The scattering length of the potential e^(−r) + e^(−3r) in the s wave, bounded by its Born series

In the continuum in three dimensions, H = −∇² + g v(r) (ħ = 1, mass ½), with v(r) = e^(−r) + e^(−3r). At zero energy and ℓ = 0 the radial function R approaches 1 − a/r. How tightly do N Born terms confine a at g = 2 and g = −1.06, and what changes with v multiplied by e^(−r)?

Bounds are rounded outwards (lower ones down, upper ones up), as is the limit on the eigenvalues x, but coefficients in formulas go to the nearest. Percentages, except shares of μ, come from the printed numbers.

Expand r R = Σ(−g)ⁿfₙ from the free solution f₀ = r. Later orders are bounded and solve −fₙ₊₁″ = v fₙ with fₙ₊₁(0) = 0. Then a = m₀g − m₁g² + m₂g³ − …, with mₙ = fₙ₊₁(∞).

v f₀ = r e^(−r) + r e^(−3r)
f₁ = 56/27 − (2 + r)e^(−r) − (2/27 + r/9)e^(−3r)
m₀ = 56/27 ≈ 2.074074
v f₁ = 56e^(−r)/27 − (2 + r)e^(−2r) + 56e^(−3r)/27 − (56/27 + 10r/9)e^(−4r) − (2/27 + r/9)e^(−6r)
f₂ = 5393/3888 − 56e^(−r)/27 + (3/4 + r/4)e^(−2r) − 56e^(−3r)/243 + (71/432 + 5r/72)e^(−4r) + (1/324 + r/324)e^(−6r)
m₁ = 5393/3888 ≈ 1.387088
m₂ ≈ 1.019680, m₃ ≈ 0.7604577, m₄ ≈ 0.5686482, m₅ ≈ 0.4254422, m₆ ≈ 0.3183344

These are moments of a positive measure μ on the eigenvalues x of the Birman–Schwinger kernel K = √v (−∇²)⁻¹ √v, and a = ∫ g dμ/(1 + gx). Here Tr K = 10/9 ≈ 1.1111 and Tr K² = 191/324 ≈ 0.58951, which exceeds each x², so 0 < x < 1/1.3. For g > −1.3, Jensen's inequality for dμ shows that (56g/27)/(1 + 5393g/8064) is below a for repulsion and above it for attraction. For x dμ it gives a ≤ 56g/27 − (5393g²/3888)/(1 + 0.735123g). For (1 − 1.3x)dμ, whose mean is (m₁ − 1.3m₂)/(m₀ − 1.3m₁) ≈ 0.227071, it gives a ≥ 0.384302g/(1 + 0.227071g) + 1.68977g/(1 + 10g/13). With m₀m₂ − m₁² ≈ 0.19088, m₀m₃ − m₁m₂ ≈ 0.16286 and m₁m₃ − m₂² ≈ 0.015075, the two-point Gauss rule sharpens the first formula to (56g/27 + 0.382535g²)/(1 + 0.853211g + 0.0789746g²). Decimals are shown rounded, while these formulas, the Born sums and the bounds use unrounded ones. The tables use such rules for N moments, fixing nodes at the ends of the range as needed (Radau, Lobatto), and gaps are relative to a as found by direct integration.

At g = 2 the series diverges, its radius being below m₀/m₁ ≈ 1.495:
N | Born sum | lower | upper | gap
1 | 4.148 | 1.63 | 4.15 | 134%
2 | −1.400 | 1.77 | 1.963 | 10%
3 | 6.757 | 1.859 | 1.903 | 2.3%
4 | −5.410 | 1.8787 | 1.8883 | 0.51%
5 | 12.79 | 1.87927 | 1.879937 | 0.035%
6 | −14.44 | 1.8798442 | 1.879897 | 0.0028%
Direct integration (uncertified) gives 1.8798471, so the upper bound has 88% of the slack at N = 4.

At g = −1.06 the sector has no bound state, since 1.06 < 1.3:
N | Born sum | lower | upper | gap
1 | −2.199 | −11.91 | −2.19 | 101%
2 | −3.757 | −10.65 | −7.55 | 32%
3 | −4.972 | −10.24 | −9.25 | 10%
4 | −5.932 | −9.99 | −9.595 | 4.1%
5 | −6.693 | −9.662 | −9.60940 | 0.55%
6 | −7.296 | −9.6133 | −9.610155 | 0.033%
7 | −7.775 | −9.610238 | −9.61017064 | 0.00070%
Direct integration (uncertified) gives −9.61017106, so the four-term sum misses by 38% and the Gauss rule by 0.16%.

With v multiplied by e^(−r):
v f₀ = r e^(−2r) + r e^(−4r)
f₁ = 9/32 − (1/4 + r/4)e^(−2r) − (1/32 + r/16)e^(−4r)
m₀ = 9/32 = 0.28125
v f₁ = 9e^(−2r)/32 + (1/32 − r/4)e^(−4r) − (9/32 + 5r/16)e^(−6r) − (1/32 + r/16)e^(−8r)
f₂ = 5863/110592 − 9e^(−2r)/128 + (3/512 + r/64)e^(−4r) + (37/3456 + 5r/576)e^(−6r) + (3/4096 + r/1024)e^(−8r)
m₁ = 5863/110592 ≈ 0.05301468
v f₂ = 5863e^(−2r)/110592 − 1913e^(−4r)/110592 − (33/512 − r/64)e^(−6r) + (229/13824 + 7r/288)e^(−8r) + (1265/110592 + 89r/9216)e^(−10r) + (3/4096 + r/1024)e^(−12r)
f₃ = 203131/18432000 − 5863e^(−2r)/442368 + 1913e^(−4r)/1769472 + (91/55296 − r/2304)e^(−6r) − (313/884736 + 7r/18432)e^(−8r) − (7393/55296000 + 89r/921600)e^(−10r) − (11/1769472 + r/147456)e^(−12r)
m₂ = 203131/18432000 ≈ 0.01102056
m₃ ≈ 0.002324894
Now Tr K = 5/16 = 0.3125 and Tr K² = 217/4608 ≈ 0.047092, so 0 < x < 1/4.6. For g > −4.6, 0.0523193g/(1 + 0.0620639g) + 0.228931g/(1 + 5g/23) ≤ a ≤ 9g/32 − (5863g²/110592)/(1 + 0.207878g). At g = 2 that is 0.41219 ≤ a ≤ 0.41272, around the integrated 0.4124644, a gap of 0.13% instead of 2.3%. The Gauss rule (9g/32 + 0.0147485g²)/(1 + 0.240936g + 0.00623135g²) gives a ≥ 0.4124603. Numerically, the largest x is 1/4.724 instead of 1/1.336, and its share of μ 87% again.